Classical spins with Kitaev and single-ion terms on the square lattice, with J₁, J₂, K₂ and A

The infinite square lattice consists of the integer points (x, y), with metric R² = x² + y². Each site has a classical unit vector S in three dimensions, and each pair of class 1 has the energy J₁ S·S′ and each pair of class 2 has the energy J₂ S·S′ + K₂ S_γS′_γ. For the separation (x, y) from S to S′, n is the shortest integer vector along (x, y, 0), and γ is the axis on which n vanishes. Each site adds A S_z².

class | R² | example | pairs per site
1 | 1 | (0,0) to (1,0) | 2
2 | 2 | (0,0) to (1,1) | 2

Bound the ground-state energy per site, E₀, for (J₁, J₂, K₂, A) = (−4, 3, −1, −3), (5, −2, −2, −1), (−2, 3, 3, 2) and (−5, 1, −2, 3).

Lower bounds given as decimals are rounded down. Gaps come from the printed bounds.

The Luttinger–Tisza method relaxes |S| = 1 on every site to ⟨|S|²⟩ = 1 on average. The energy is then a quadratic form in Fourier modes, so E₀ ≥ min λ(k), where λ is the lowest eigenvalue of Λ = ½ Σ M e^(ik·r), summed over the separations r, with M the matrix of a bond S·MS′ (and twice the single-ion matrix at r = 0). Here k·r = ux + vy. The nonzero upper entries are
Λ(x,x) = Λ(y,y) = J₁(cos u + cos v) + 2J₂ cos u cos v
Λ(z,z) = J₁(cos u + cos v) + 2J₂ cos u cos v + 2K₂ cos u cos v + A

Symmetric points of the zone, with some exact eigenvalues, are:
k₁ = (0°, 0°): 2J₁ + 2J₂ (×2), 2J₁ + 2J₂ + 2K₂ + A
k₂ = (180°, 0°): A − 2J₂ − 2K₂, −2J₂ (×2)
k₃ = (180°, 180°): 2J₂ − 2J₁ (×2), 2J₂ + 2K₂ + A − 2J₁

For (−4, 3, −1, −3), the largest singular value of M is 4 in class 1 and 3 in class 2, and the single-ion term is at least −3, so term by term E₀ ≥ −2·4 − 2·3 − 3 = −17.
In floating point, λ = −7, −7, 9 at the symmetric points. The least found is −7, at k₁ and k₂. A grid of N steps along each reciprocal period misses at most B(2π/N)²/8, where B sums bounds on Λ's second derivatives in those phases. With B = 20, the grids N = 8, 64, 8192 (refined only where needed, in interval arithmetic) each have the least λ = −7, and so prove E₀ ≥ −8.6, −7.025, −7.0001, in 5 s.
Parallel spins along (0,0,−1) have energies per site, coupling by coupling, of (−8, 6, −2, −3) and E = −7. So −7.0001 ≤ E₀ ≤ −7. Relative to the size of the upper bound, the gaps were 143% (terms) and 0.0014% (Luttinger–Tisza, all from the grid and rounding).

For (5, −2, −2, −1), the largest singular value of M is 5 in class 1 and 4 in class 2, and the single-ion term is at least −1, so term by term E₀ ≥ −2·5 − 2·4 − 1 = −19.
Here λ = 1, 4, −19 at the symmetric points. The least found is −19, at k₃.
Collinear spins with periods (1,1), (1,−1), pointing along [0,0,1] at (0,0); [0,0,−1] at (1,0), have energies (−10, −4, −4, −1) and E = −19. So E₀ = −19.

For (−2, 3, 3, 2), the largest singular value of M is 2 in class 1 and 6 in class 2, and the single-ion term is at least 0, so term by term E₀ ≥ −2·2 − 2·6 = −16.
Here λ = 2, −10, 10 at the symmetric points. The least found is −10, at k₂. With B = 28, the grids N = 8, 64, 8192 each have the least λ = −10, and so prove E₀ ≥ −12.2, −10.034, −10.0001.
Collinear spins with periods (1,0), (0,2), pointing along [0,0,−1] at (0,0); [0,0,1] at (0,1), have energies (0, −6, −6, 2) and E = −10. So −10.0001 ≤ E₀ ≤ −10. The gaps were 60% (terms) and 0.0010% (Luttinger–Tisza, all from the grid and rounding).

For (−5, 1, −2, 3), the largest singular value of M is 5 in class 1 and 1 in class 2, and the single-ion term is at least 0, so term by term E₀ ≥ −2·5 − 2·1 = −12.
Here λ = −9, −2, 11 at the symmetric points. The least found is −9, at k₁. With B = 14, the grids N = 8, 64, 8192 each have the least λ = −9, and so prove E₀ ≥ −10.1, −9.017, −9.0001.
Parallel spins along (0,0,−1) have energies (−10, 2, −4, 3) and E = −9. So −9.0001 ≤ E₀ ≤ −9. The gaps were 33% (terms) and 0.0011% (Luttinger–Tisza, all from the grid and rounding).